Three polarized electrons on a sphere around a monopole

Three polarized electrons move on a continuous sphere of radius R = 8 bohr, pierced evenly by eight flux quanta (all Landau levels, no Zeeman term). In units of R and ħ²/mR², and with kinetic momenta π, H = Σ½πᵢ² + ΣV over three pairs, with V = 8/r along the chord r. E is the lowest level with L = 4.

Bounds are rounded outwards (lower ones down, upper ones up). Gaps come from the printed numbers.

Shells l = 4, 5, 6, 7, … have energies 2, 7, 13, 20, … This symmetry first occurs in the configuration (4)³, and has 1, 4, 4, 3, 2, 8, 3, … multiplets at kinetic energies 6, 11, 16, 17, 21, 22, 24, … So r ≤ 2 gives E ≥ 6 + 3 × 4 = 18.

In Legendre polynomials 1/r = ΣPₖ and r = 4/3 − (4/5)P₁ − (4/21)P₂ − (4/45)P₃ − (4/77)P₄ − … By exchange symmetry and angular momentum J, that state and the first of some other symmetries have these numbers of pairs.
pair | J | ⟨1/r⟩ = ⟨P₀⟩ + ⟨P₁⟩ + … | ⟨r⟩ | L = 4 | L = 5 | L = 6 | L = 1
(4)², antisymmetric | 1 | 1 − 19/25 + 119/275 − 49/275 + 7/143 + … = 228/425 | 3024/1615 | 11/30 | 13/15 | 0 | 0
(4)², antisymmetric | 3 | 1 − 14/25 + 334/3025 + 191/3025 − 73/1573 + … ≈ 0.57654 | 1.7568 | 686/495 | 14/55 | 4/11 | 14/9
(4)², antisymmetric | 5 | 1 − 1/5 − 133/605 + 49/605 + 581/20449 + … ≈ 0.67882 | 1.5269 | 5/18 | 10/13 | 25/13 | 13/9
(4)², antisymmetric | 7 | 1 + 8/25 − 392/3025 − 392/3025 − 784/20449 + … ≈ 1.0171 | 1.1157 | 32/33 | 476/429 | 102/143 | 0
For L = 4, first order is 6 + 8 × (0.1967 + 0.7990 + 0.1886 + 0.9863), so E ≤ 23.365. Bazley's V ≥ Π(ΠV⁻¹Π)⁻¹Π, with Π projecting on this configuration, puts 1/⟨r⟩ for ⟨1/r⟩, giving 6 + 8 × (0.1958 + 0.7889 + 0.1819 + 0.8691) ≈ 22.286, but the untouched levels start at 11, so only that much is proved.

Projecting V + c on all products under a kinetic cut leaves the others above cut − 3c. For example 1/(V + 10.5) ≈ 0.0583 − 0.0165P₁ − 0.00944P₂ − 0.00609P₃ − … Against Rayleigh–Ritz there, relative to the Coulomb shift 16.4:
cut | multiplets | c | lower | upper | gap | time
16 | 5 | 0 | 16.000 | 22.495 | 40% | 30 ms
22 | 14 | 0 | 22.000 | 22.403 | 2.5% | 50 ms
28 | 29 | 1.8 | 22.3826 | 22.3913 | 0.053% | 0.12 s
40 | 66 | 5.8 | 22.3856 | 22.3884 | 0.017% | 0.42 s
54 | 136 | 10.5 | 22.3864 | 22.3878 | 0.0085% | 3.4 s
At the last cut c = 0 would give 22.3858. Altogether 22.3864 ≤ E ≤ 22.3878. In the trial state's main configurations, the projected (and trial) state has weight 0.885 (0.885) in (4)³, 0.107 (0.107) in (4)²(5), 0.006 (0.006) in (4)(5)² and 0.001 (0.001) in (4)²(6), and its pairs average P₁ ≈ −0.332 (−0.332), P₂ ≈ −0.030 (−0.031) and P₃ ≈ 0.020 (0.020).

The same method encloses those other symmetries' lowest levels.
symmetry | first in | first order | lowest level | against E
L = 5 | (4)³ | 6 + 8 × (0.4649 + 0.1468 + 0.5222 + 1.1285) ≈ 24.099 | [23.0030, 23.0057] | 0.6152 to 0.6193 above
L = 6 | (4)³ | 6 + 8 × (0.2097 + 1.3054 + 0.7255) ≈ 23.925 | [22.8751, 22.8765] | 0.4873 to 0.4901 above
L = 1 | (4)³ | 6 + 8 × (0.8968 + 0.9805) ≈ 21.018 | [20.91046, 20.91086] | 1.47554 to 1.47734 below